O(5) quantum rotors on the face-centred cubic lattice

Each site of the infinite face-centred cubic lattice has a unit vector n with 5 components, whose squared angular momentum L² has levels l(l + 3). A site has 12 neighbours.
H = ½ Σ L_i² − (1/3) Σ_⟨ij⟩ n_i·n_j.
Bound the ground-state energy per site, e.

Bounds are rounded outwards (lower ones down, upper ones up). Gaps come from the printed bounds.

Write the coupling as −2n·γn, where the matrix γ has 1/12 on bonds. Then −1 ≤ γ ≤ 1, and dropping L² gives e ≥ −2. Next give each bond the share |γ_ij| of its ends' kinetic energy. Its ground state is rotation invariant, and there it is |γ_ij| times the pendulum L² − 4 cos θ, with cos θ = n_i·n_j, which is tridiagonal on the zonal harmonics C_l, since cos θ C_l = ((l + 3)C_(l+1) + l C_(l−1))/(2l + 3). Its off-diagonal entries are negative, so putting any positive numbers in place of the C_l bounds it by the least ratio of a row's value to its C_l. Successive ratios C_l/C_(l−1) = 0.183, 0.109, 0.083, 1, 1, … give at least −0.7326. The shares add up to ½ per site, so e ≥ −0.367.

Completing a square gives L_i² ≥ div F_i − F_i² for any tangent field F_i. For a matrix B = b(γ), let F_i be the part of (Bn)_i tangent to the sphere, and s = n_i·(Bn)_i. Then L_i² ≥ 4(B_ii − s) + s² − (Bn)_i², and s² − 4s ≥ −4. What is left of H is a quadratic form in unit vectors, which its extreme eigenvalue bounds, so
e ≥ 2 tr b − 2 − ½ max(b² + 4γ),
with the trace taken per site and the maximum over −1 ≤ γ ≤ 1. Closed walks give tr γ² = 12/12² = 1/12, tr γ³ = 48/12³ = 1/36, tr γ⁴ = 540/12⁴, tr γ⁵ = 4320/12⁵ and tr γ⁶ = 42240/12⁶, while tr γ = 0.
b = 2.32 − 0.862γ has tr b = 2.32 and b² + 4γ = 5.3824 + 0.00032γ + 0.743044γ² ≤ 6.1258, so e ≥ −0.423.
b = 2.173 − 0.951γ − 0.369γ² has tr b = 2.14225 and b² + 4γ = 4.721929 − 0.133046γ − 0.699273γ² + 0.701838γ³ + 0.136161γ⁴ ≤ 4.7278, so e ≥ −0.080.
b = 2.151 − 0.934γ − 0.287γ² − 0.139γ³ has tr b ≈ 2.12322 and b² + 4γ = 4.626801 − 0.018068γ − 0.362318γ² − 0.061862γ³ + 0.342021γ⁴ + 0.079786γ⁵ + 0.019321γ⁶ ≤ 4.6271, so e ≥ −0.068.
The spherical model's b = √(4.385 − 4γ) has tr b ≥ 2.0700 by Gauss quadrature, so e ≥ −0.053.

From above, independent rotors with |ψ|² = exp(κ cos θ) have ⟨cos θ⟩ = m(κ) = I_(5/2)(κ)/I_(3/2)(κ) and energy ½κm − 2m². No κ that was tried goes below 0. Let h = 4γn. The Jastrow state |ψ|² = exp(½β Σ n·h) has, by parts, the energy (½β − ½)⟨n·h⟩. Take β = 0.46. Given the neighbours, n·h has the mean |h|m(β|h|). As m(x)/x falls, |h| ≤ 4, and ⟨h²⟩ ≥ 4/3 by Griffiths' inequality, ⟨n·h⟩ ≥ (1/3)m(1.84) ≥ 0.1123, and e ≤ −0.030. Let |ψ|² be the distribution of the directions of Gaussian vectors, each component with covariance R = (4 + 1.8 − 4γ)^(−1/2). Their correlation ρ ≥ 0.0377 across bonds gives ⟨n_i·n_j⟩ = (128/(45π))ρ ₂F₁(½, ½; 7/2; ρ²) ≥ 0.0341. The kinetic energy is ⅛ of the Fisher information under rotations, which forgetting the lengths can't raise. So it is at most (5/2)(R_ii (R⁻¹)_ii − 1) ≤ 0.0368, and e ≤ 0.0368 − 2 × 0.0341 ≤ −0.031.

The table collects the lower bounds, by the degree of b. Gaps to −0.031 are relative to the best trial state's |e|, 0.031.
method | e ≥ | gap | seconds
single bonds | −0.367 | 1084% | –
degree 1 | −0.423 | 1265% | 0.006
degree 2 | −0.080 | 158% | 0.008
degree 3 | −0.068 | 119% | 0.01
degree 5 | −0.055 | 77% | 0.02
degree 8 | −0.053 | 71% | 0.06
square root | −0.053 | 71% | 0.2
So −0.053 ≤ e ≤ −0.031. Second-order perturbation theory gives −(6 × 1/9)/20 ≈ −0.033, which isn't excluded. Spin waves give −2 + 2 × 1.971 ≈ 1.94, above a trial state.

With N components, the coupling scaled as N(N − 1), and the better lower bound's gap relative to the size of the upper bound:
N | factor | e ≥ (bonds) | e ≥ (square root) | e ≤ | state | gap
2 | 0.1 | −0.0377 | −0.0135 | −0.0031 | Jastrow | 335%
3 | 0.3 | −0.1116 | −0.0207 | −0.0092 | Jastrow | 125%
9 | 3.6 | −1.305 | −0.165 | −0.125 | Gaussian | 32%
16 | 12 | −4.331 | −0.512 | −0.441 | Gaussian | 16%
32 | 49.6 | −17.760 | −2.032 | −1.887 | Gaussian | 7.7%